Bazley's bounds for two particles on a sphere around a magnetic monopole, with Rydberg-dressed repulsion

Two charged particles on a sphere that is pierced evenly by six flux quanta have H = ½(π₁² + π₂²) + V, with V = 100/(1 + r⁶) along the chord r, for unit radius. The π are kinetic momenta, every Landau level is kept, and there is no Zeeman term. E is the lowest level with total angular momentum 0, whose states are spatially symmetric.

Bounds are rounded outwards (lower ones down, upper ones up). Gaps come from the printed numbers.

Write the state as f(r) times the free state in the lowest Landau level. On f, H = 3 + K + V, and means ⟨…⟩ have the weight r¹³ on [0, 2]. Here Krᵏ = ¼k(k + 14) rᵏ − k(k + 12) rᵏ⁻², so Kr² = −28 + 8r². ⟨Krᵏ⟩ = 0 gives ⟨r²⟩ = 7/2, ⟨r⁴⟩ = 112/9, ⟨r⁶⟩ = 224/5, ⟨r⁸⟩ = 1792/11 and ⟨r¹⁰⟩ = 1792/3.

K has eigenfunctions f₀ = 1 and f₁ = 1 − (2/7)r², at 0 and 8, and ⟨f₁²⟩ = ⟨1 − (4/7)r² + (4/49)r⁴⟩ = 1 − 2 + 64/63 = 1/63. If P projects on the first n, Schwarz's inequality gives Bazley's V ≥ P(PV⁻¹P)⁻¹P. K plus this smaller operator is an n × n matrix with all other levels untouched, so its levels are lower bounds. V⁻¹ = (1 + r⁶)/100 needs
⟨f₀|1 + r⁶|f₀⟩ = ⟨1 + r⁶⟩ = 1 + 224/5 = 229/5
⟨f₀|1 + r⁶|f₁⟩ = ⟨1 − (2/7)r² + r⁶ − (2/7)r⁸⟩ = 1 − 1 + 224/5 − 512/11 = −96/55
⟨f₁|1 + r⁶|f₁⟩ = ⟨1 − (4/7)r² + (4/49)r⁴ + r⁶ − (4/7)r⁸ + (4/49)r¹⁰⟩ = 241/495.
Normalized, V⁻¹ ≈ [[0.4580, −0.1385], [−0.1385, 0.3067]], which is inverted before rounding.
n = 1 gives the level 100/(229/5) ≈ 2.183 < 8, so E − 3 ≥ 2.183.
For n = 2, inverting and adding K gives [[2.5289, 1.1423], [1.1423, 11.7762]], with lowest eigenvalue 7.15255 − √(4.62365² + 1.1423²) ≈ 2.390 < 18, so E − 3 ≥ 2.389.

Rayleigh–Ritz in the same functions gives upper bounds. Here are the bounds on E − 3, with gaps relative to V's shift of this level, about 2.40.
n | lower | upper | gap
1 | 2.183 | 2.614 | 18%
2 | 2.3899 | 2.3993 | 0.39%
4 | 2.39676 | 2.39691 | 0.0063%
8 | 2.39685718 | 2.39685747 | 1.2×10⁻⁵%
16 | 2.39685741246 | 2.39685741248 | 8.3×10⁻¹⁰%
Altogether 5.39685741246 ≤ E ≤ 5.39685741248.